⁴⁴Ti in the f7/2–p3/2–p1/2–f5/2 shell model with a surface delta force, spin 0

⁴⁴Ti is modelled as two protons and two neutrons outside an inert ⁴⁰Ca core, in the finite basis of the orbits 0f7/2, 1p3/2, 1p1/2 and 0f5/2 at ε = 0, 2.1, 4 and 6.5 MeV. They interact only through the surface delta force −4πA δ(Ω₁₂), with all radial integrals set to 1 and A = 0.5 MeV. Bound E, the lowest of the 158 levels with spin I = 0.

Bounds are rounded outwards (lower ones down, upper ones up). Gaps come from the printed numbers, and each set of other percentages is rounded to sum to 100%, counting any unlisted rest.

Some diagonal elements of the interaction V, in MeV:
f7/2–f7/2, J = 0…7: −2.00, −1.05, −0.48, −0.49, −0.23, −0.47, −0.12, −0.82
f7/2–p3/2, J = 2…5: −0.69, −0.76, −0.06, −1.33 (T = 0) and −1.03, 0, −0.32, 0 (T = 1)
p3/2–p3/2, J = 0…3: −1.00, −0.60, −0.20, −0.60
Between J = 0 pairs in f7/2, p3/2, p1/2, f5/2, V ≈ [−2.00, −1.41, −1.00, −1.73; −1.41, −1.00, −0.71, −1.22; −1.00, −0.71, −0.50, −0.87; −1.73, −1.22, −0.87, −1.50].

Average over all determinants of protons (f7/2)², neutrons (f7/2)². Pair counts times means of the unrounded V, isospin 0 then 1, are 2.25·(−0.667) + 3.75·(−0.286) for f7/2–f7/2. With Σε = 0, this centroid, taken without regard to spin, is −2.57.

H is the sum over 6 pairs of V + (ε₁ + ε₂)/3, whose lowest eigenvalues, with their (J, T), are at least −3.709 (0, 1), −3.396 (1, 0), −2.281 (3, 0) and −2.009 (2, 1). So E ≥ 6·(−3.709) ≥ −22.26. By Yang's bound one pair state holds at most 4·38/(2·40) = 19/10 pairs, so filling the multiplets gives E ≥ (57/10)·(−3.709) + (3/10)·(−3.396) ≥ −22.17.

Minimizing ⟨H⟩ over two-body density matrices that obey necessary conditions gives a lower bound. Coupled to good angular momentum, the matrix has 195 entries, with ⟨I²⟩ = 0. D, Q and G require ⟨O†O⟩ ≥ 0 for O = aa, a†a† and a†a, and T1 and T2 require ⟨O†O + OO†⟩ ≥ 0 for a†a†a† and a†a†a, in blocks labelled by the rank and isospin of O. Where a row's optimum clearly violates a block not yet imposed, one is named.
conditions | blocks, largest size | E ≥ | gap | violated eigenvalue | time
D | 14, 8 | −16.95 | 59% | G(1, 0): −0.16 | 50 ms
DQ | 28, 8 | −16.95 | 59% | G(1, 0): −0.16 | 80 ms
DG | 30, 13 | −12.92 | 14% | T2(7/2, 1/2): −0.023 | 0.2 s
DQG | 44, 13 | −12.92 | 14% | T2(7/2, 1/2): −0.023 | 0.3 s
+T1 | 63, 61 | −12.92 | 14% | T2(7/2, 1/2): −0.023 | 3 s
+T2 | 84, 183 | −12.02 | 4.5% | – | 46 s
From above, diagonalization (4,000 states, 0.1 s) gives −11.61. So −12.02 ≤ E ≤ −11.61 MeV, with the lower bound from the +T2 row, whose own certificate isn't printed. Gaps to that upper bound are shares of 9.04 MeV, the trial state's gain below the centroid.

In the trial state, the DQG certificate's squares make up its gap of 1.31 MeV (G 77%, D 23%). Of its 16 G blocks, these matter most. Listed, from unrounded values, are the lowest eigenvalue at the DQ optimum, the MeV lost if the block is dropped, its squares' value in the trial state, and the main transitions in its leading square (where that is well determined).
block | eigenvalue | loss | value | transitions
(1, 0) | −0.16 | 0.22 | 0.06 | –
(3, 0) | −0.16 | 0.050 | 0.41 | 31% f5/2→f7/2, 24% f5/2→f5/2, 20% f7/2→f7/2
(2, 0) | −0.15 | 0.034 | 0.28 | 43% p3/2→f7/2, 29% f7/2→p3/2, 15% f5/2→p1/2
(4, 0) | −0.15 | 0.0076 | 0.12 | 43% f5/2→f7/2, 22% p1/2→f7/2, 9% f5/2→p3/2
(5, 0) | −0.15 | 0.0058 | 0.13 | 61% f5/2→f7/2, 12% p3/2→f7/2, 9% f5/2→f5/2

The orbits' occupations (uncertified), and the number of pairs in the fullest J = 0 isotriplet:
optimum | f7/2 | p3/2 | p1/2 | f5/2 | pairs
DQ | 2.81 | 0.65 | 0.21 | 0.32 | 4.22
DQG | 2.68 | 0.85 | 0.21 | 0.25 | 2.03
+T1 | 2.68 | 0.85 | 0.21 | 0.25 | 2.03
+T2 | 2.66 | 0.87 | 0.22 | 0.25 | 1.27
diagonalization | 2.62 | 0.92 | 0.23 | 0.24 | 1.14

The lowest level of each of these spins, with the same H, has these two lower bounds and upper bound:
I | DQG | +T2 | E ≤
0 | −12.92 | −12.02 | −11.61
2 | −12.77 | −11.85 | −10.64
4 | −12.09 | −11.18 | −9.29
6 | −10.88 | −10.01 | −7.69
8 | −9.06 | −8.28 | −5.23
10 | −6.65 | −5.88 | −3.54
These figures can't order I = 2 against I = 0. Above the I = 0 level, I = 4 lies at 0.43 to 2.73, I = 6 lies at 1.60 to 4.33 and I = 8 lies at 3.33 to 6.79 MeV, and I = 10 lies above it too.